Nucleation of superconductivity in a film in a stepped magnetic field

The linearized Ginzburg–Landau operator H = −∂²/∂x² + (−i∂/∂y − A(x))² + V(x) acts in the continuum strip, with ∂ψ/∂x = 0 at x = 0 and ∂ψ/∂x = 0 at x = 4. The field B = A′ is 0.5 for 0 < x < 2 and 1 for 2 < x < 4, and A(0) = 0. V is 0.5 for 0 < x < 2, and otherwise 0. Enclose E, the bottom of the spectrum.

Bounds are rounded outwards (lower ones down, upper ones up), and the least values of G and the parabolas' minima are rounded down. Gaps come from the printed numbers.

Here A = ½x and x − 1 in turn. For ψ = e^(iky)f(x), the potential for f is (A − k)² + V, with lowest level E(k).

From above, take f = −9 + 10x − x² on 1 < x < 4, and 0 elsewhere.
x | ∫f² | ∫f′² | ∫Af² | ∫A²f²
1 to 2 | 263/15 | 148/3 | 61/4 | 1881/140
2 to 4 | 4246/15 | 104/3 | 9404/15 | 154198/105
The best k is ⟨A⟩ ≈ 2.13634, with energy 0.2794 + 4.9301 − 4.5639 + 0.0292 (the last from V), so E ≤ 0.675.

At k = 2.2, for any continuous F, expanding ∫(f′ + Ff)² ≥ 0 bounds E(k) by the least of G = F′ − F² + (A − 2.2)² + V.
x | F | G | least
0 to 0.25 | −3.52x | 1.82 − 2.2x − 12.1404x² | 0.511
0.25 to 0.5 | −0.4 − 1.92x | 3.26 − 3.736x − 3.4364x² | 0.532
0.5 to 0.75 | −0.94 − 0.84x | 3.6164 − 3.7792x − 0.4556x² | 0.525
0.75 to 1 | −1.39 − 0.24x | 3.1679 − 2.8672x + 0.1924x² | 0.493
1 to 1.25 | −1.75 + 0.12x | 2.3975 − 1.78x + 0.2356x² | 0.540
1.25 to 1.5 | −1.95 + 0.28x | 1.8175 − 1.108x + 0.1716x² | 0.541
1.5 to 1.75 | −2.07 + 0.36x | 1.4151 − 0.7096x + 0.1204x² | 0.542
1.75 to 2 | −2.14 + 0.4x | 1.1604 − 0.488x + 0.09x² | 0.544
2 to 2.25 | −3.1 + 0.88x | 1.51 − 0.944x + 0.2256x² | 0.522
2.25 to 2.5 | −3.1 + 0.88x | 1.51 − 0.944x + 0.2256x² | 0.528
2.5 to 2.75 | −3 + 0.84x | 2.08 − 1.36x + 0.2944x² | 0.520
2.75 to 3 | −2.89 + 0.8x | 2.6879 − 1.776x + 0.36x² | 0.526
3 to 3.25 | −2.65 + 0.72x | 3.9375 − 2.584x + 0.4816x² | 0.519
3.25 to 3.5 | −2.26 + 0.6x | 5.7324 − 3.688x + 0.64x² | 0.506
3.5 to 3.75 | −1.7 + 0.44x | 7.79 − 4.904x + 0.8064x² | 0.504
3.75 to 4 | −0.8 + 0.2x | 9.8 − 6.08x + 0.96x² | 0.500
The boundary terms have the right sign, as F(0) = 0 ≥ 0 and F(4) = 0 ≤ 0, so E(2.2) ≥ 0.493, against an uncertified estimate of 0.591.

A ranges from 0 to 3, and beyond those k the potential only rises. In between, E(k) − k² is a minimum of functions linear in k, so it's concave and lies above its chords. Fine step potentials bound E(k) at each node:
k | E(k) ≥ | parabola below E back to the last node (rounded) | its minimum
0 | 0.999 | – | –
0.8 | 0.808 | k² − 1.0388k + 0.9990 | 0.729 at 0.52
1.5 | 0.792 | k² − 2.3229k + 2.0263 | 0.677 at 1.16
2 | 0.619 | k² − 3.8460k + 4.3110 | 0.613 at 1.92
2.2 | 0.591 | k² − 4.3400k + 5.2990 | 0.590 at 2.17
2.26 | 0.591 | k² − 4.4600k + 5.5630 | 0.590 at 2.230
2.4 | 0.607 | k² − 4.5457k + 5.7567 | 0.590 at 2.27
3 | 0.999 | k² − 4.7467k + 6.2390 | 0.607 at 2.4
The weakest stretch, 2 to 2.2, gives E ≥ 0.590.

Finite elements at k = 2.233 give E ≤ 0.59074. Adding nodes where the bound is weakest, with each E(k) bounded to five places:
nodes | weakest k | lower | gap/max abs(B) | seconds
2 | 1.50 | −1.3 | 1.9 | 0.07
4 | 2.18 | 0.32 | 0.27 | 0.1
7 | 2.26 | 0.5878 | 0.0029 | 0.2
10 | 2.24 | 0.59062 | 1.2e-4 | 0.3
With 10 nodes, the parabolas stay above the unrounded upper bound outside [2.2, 2.26], so any minimizing k lies there.

At k = 2.233, ⟨x⟩ ≈ 3.23, ⟨(A − k)²⟩ ≈ 0.288 and E″ ≈ 1.2, and the regions hold 0.0280 and 0.9720 of the state (uncertified). The commutator bound H ≥ B + V ≥ 1 is false here, as it omits a boundary term.